H beside a point charge of −0.25 at a separation of 1.5: a short moment bootstrap, with its complete proof

An electron moves around two fixed point charges on the z axis: A, of charge 1, at z = −0.75, and B, of charge −0.25, at z = 0.75. Its distances are a from A and b from B. E is the ground-state energy. In atomic units, without the constant Coulomb energy between A and B,
  H = −∇²/2 + V, with V = 1/(4b) − 1/a.
A large variational calculation gives a computed E, which guides the searches but is not used in the proofs. The task is to bound E from both sides without a basis set, by a proof that can be checked by hand.

Use the prolate spheroidal coordinates λ = 2(a + b)/3 and μ = 2(a − b)/3, and let p = λ² − μ², so that λ ≥ 1, −1 ≤ μ ≤ 1 and V = 5μ/(3p) − λ/p. The lowest state is unique and has no nodes, so it is a function of λ and μ. With Δ = ∇²,
  |∇λ|² = 16(λ² − 1)/(9p), |∇μ|² = 16(1 − μ²)/(9p), ∇λ·∇μ = 0, Δλ = 32λ/(9p), Δμ = −32μ/(9p).

Let ψ be the lowest state, ⟨X⟩ the mean of X with weight |ψ|², and g = ∇ ln ψ. For any function f, ⟨f(H − E)⟩ = 0, which after integrating by parts reads
  ⟨f|g|²/2 + f(V − E) − Δf/4⟩ = 0.
For any vector field Y, integrating by parts gives
  ⟨Y·g + div Y/2⟩ = 0,
where div(h∇v) = ∇h·∇v + hΔv. Here Y and ∇f must stay bounded near the charges, have no jumps, and grow at most like a power, so that no boundary term is left. The bootstrap keeps a few of these identities, forgets that they come from a wave function, and allows any probability distribution of the configuration and of g that satisfies them. The bound is the lowest energy of any allowed distribution. An identity that this distribution already satisfies can't improve it alone. One that it violates may not either, if other distributions tie with it. To prove a bound, add the identities with multipliers, so that f and Y become sums. Completing the square in g gives
  ⟨f(V − E) − Δf/4 + div Y/2 − |Y|²/(2f)⟩ ≤ 0, provided that f ≥ 0.
So if the function in these brackets is nowhere negative with E₀ in place of E, then (E − E₀)⟨f⟩ ≥ 0, and E ≥ E₀. “Proved” means that this was verified rigorously for all configurations by Bernstein subdivision. Proved bounds are rounded outwards, the window comes from the printed bounds, and its percentage is rounded up. Limits are for ε → 0⁺, and a vanishing probability can still add to a mean that is large there. The distributions are rounded, so they meet even the kept identities only to within about 3% of their terms.

Each round scans a list of 18 simple identities for single additions, taking each f with its matching Y. It also looks for groups, by adding all the identities up to some degree and, if they gain, dropping the least useful in turn. It sets aside additions that gain too little, are numerically doubtful, or would bring more than 6 new identities or 9 in all. Of the rest it keeps the one with the largest estimate of ln(old gap/new gap)/(n + 1), even if another has a better bound. Here n is the number of identities added, and the gap is to the computed E. Any other additions shown are picked afterwards, and only if their bounds are worse and don't nearly tie. The tests on the distributions also come afterwards, and play no part in the choice.

Start with (1) and (2):
  (1) f = 1: ⟨|g|²⟩/2 + 5⟨μ/p⟩/3 − ⟨λ/p⟩ − E = 0.
  (2) Y = ∇λ: ⟨∇λ·g⟩ + 16⟨λ/p⟩/9 = 0.
With f = 1 and Y = 1.5∇λ, E ≥ −2 is proved.
The allowed distribution with the lowest energy is about this one (computed), which no wave function has:
  probability 1 at λ = 1/ε + 1, μ = 0 (far away, in the midplane), with g = −1.5∇λ
  probability 3ε at λ = 1, μ = ε − 1 (at A), with g = −1.5∇λ

Round 1. Some of the candidate identities, tested on this distribution with E = −2:
  (3) Y = ∇μ: ⟨∇μ·g⟩ − 16⟨μ/p⟩/9 = 0.
    Here the left side is 0 + 2.67 ≈ 2.67.
  (4) Y = λ∇μ: ⟨λ∇μ·g⟩ − 16⟨λμ/p⟩/9 = 0.
    Here the left side is 0 + 2.67 ≈ 2.67.
Adding identities to those kept so far would give (computed):
  (3): E ≥ −0.43
  (4): E ≥ −1.00
Keep (3). With f = 1 and Y = 0.694∇λ + 0.83∇μ, E ≥ −0.429 is proved.
The allowed distribution with the lowest energy is about this one (computed), which no wave function has:
  probability 0.68 at λ = 1/ε + 1, μ = 0 (far away, in the midplane), with g = −0.694∇λ − 0.83∇μ
  probability 0.32 at λ = 1, μ = −0.56 (between A and B, 0.33 from A), with g = −0.694∇λ − 0.83∇μ

Round 2. Some of the candidate identities, tested on this distribution with E = −0.429:
  (5) f = μ: ⟨μ|g|²⟩/2 + 8⟨μ/p⟩/9 − ⟨λμ/p⟩ + 5⟨μ²/p⟩/3 − E⟨μ⟩ = 0.
    Here the left side is −0.110 − 0.232 + 0.261 + 0.244 − 0.077 ≈ 0.086.
  (6) Y = μ∇λ: ⟨μ∇λ·g⟩ + 16⟨λμ/p⟩/9 = 0.
    Here the left side is 0 − 0.464 ≈ −0.464.
  (7) f = λ: ⟨λ|g|²⟩/2 − 8⟨λ/p⟩/9 − ⟨λ²/p⟩ + 5⟨λμ/p⟩/3 − E⟨λ⟩ = 0.
    Here the left side tends to +∞.
  (8) Y = μ∇μ: ⟨μ∇μ·g⟩ + 8⟨1/p⟩/9 − 8⟨μ²/p⟩/3 = 0.
    Here the left side is 0.264 + 0.414 − 0.390 ≈ 0.288.
Adding identities to those kept so far would give (computed):
  (5) and (6): E ≥ −0.414
  (7): E ≥ −0.381
  (8): E ≥ −0.415
  (6): no gain (meaning under about 1% of what is left to gain)
Keep (7). The optimum is near f = 1 + 0.0242λ and Y = 0.743∇λ + 0.844∇μ.
The search goes on, and adds identities in two more rounds. A short proof is then sought for each round in turn, from the last back, and this is the latest round that gives one. The best bound proved along the way, by Bernstein subdivision, is E ≥ −0.367, with f = 1 + 0.022λ − 0.088μ − 0.03μ² and Y = (0.7297 − 0.05μ − 0.03μ²)∇λ + 0.868∇μ.

No short proof is found for E₀ = −0.384 or −0.39, so settle for E₀ = −0.4. Try larger and larger scales for the multipliers, rounding them to whole numbers one at a time and optimizing the rest again. The shortest proof found has f = 36 + λ and Y = 27∇λ + 31∇μ. Then
  Δf = 32λ/(9p)
  div Y = 32(27λ − 31μ)/(9p)
  |Y|² = 1296(λ² − 1)/p + 15376(1 − μ²)/(9p)
  U = f(V − E₀) − Δf/4 + div Y/2 = (500λ + 220μ + 648p − 45λ² + 75λμ + 18λp)/(45p)
No term of f is negative, so it remains to show that 2fU ≥ |Y|². Multiply by D = 45(λ² − μ²), which is positive:
  2DU = 1000λ + 440μ + 1206λ² + 150λμ − 1296μ² + 36λ³ − 36λμ²
  D|Y|² = 18560 + 58320λ² − 76880μ²
  N = D(2fU − |Y|²) = −18560 + 36000λ + 15840μ − 13904λ² + 5840λμ + 30224μ² + 2502λ³ + 150λ²μ − 2592λμ² + 36λ⁴ − 36λ²μ²
N/(Df²) is lowest near λ = 1, μ = −0.37, so try simple squares, including some that are small there, along with factors that can't be negative in any configuration, and choose among them by linear programming:
  N = 1592(3 − λ)²(λ − 1) + 404(3 + 8μ)² + 2438(1 + μ) + 2(1 − μ²)(1649 + 18λ)(λ − 1) + 2(509 + 18λ)(λ − 1)³ + 10(1 + μ)(599 + 15λ)(λ − 1) + 1070μ² + 670λμ²
In the final forms, every term is a product of squares and of factors that are nonnegative in the allowed ranges, so N ≥ 0 everywhere, and E ≥ −0.4.

For an upper bound, try ψ = P exp(−S), with S = αλ and P a polynomial. With the parameters optimized (computed), a constant polynomial gives −0.2381.
For one more term in it, 10 candidates are tried. The best, and a few of those that do clearly worse, would give:
  μ: −0.3493
  μ⁴: −0.2383
  λ: −0.2381
  λ³: −0.2381
Keep μ.
The other nine are tried for the next term, and are listed in the same way:
  μ³: −0.3493
  λμ²: −0.3578
  μ²: −0.3607
  λ²: −0.3493
Keep μ².

Take S = 2λ/3 and P = 10 − 9μ + 3μ². By the variational principle E ≤ ⟨WP² + |∇P|²/2⟩/⟨P²⟩, where ⟨X⟩ is now the mean of X with weight exp(−2S). Here
  W = V + ΔS/2 − |∇S|²/2 = (32 + 15λ + 135μ − 32λ²)/(81p)
  P² = 100 − 180μ + 141μ² − 54μ³ + 9μ⁴
  |∇P|²/2 = 8(9 − 12μ − 5μ² + 12μ³ − 4μ⁴)/p
The volume element is proportional to λ² − μ², with μ from −1 to 1 and λ from 1 to ∞. Every integrand is then a polynomial times exp(−kλ), and the integrals Aₙ of λⁿ exp(−kλ) obey Aₙ = A₀ + nAₙ₋₁/k.
With the exact means, ⟨P²⟩ ≈ 144.78 and ⟨WP² + |∇P|²/2⟩ ≈ −52.199, which proves E ≤ −0.3605.

Together, −0.4 ≤ E ≤ −0.3605, a window of 0.0395. The continuum starts at 0, so the state is bound, and the window is at most 11% of its binding energy.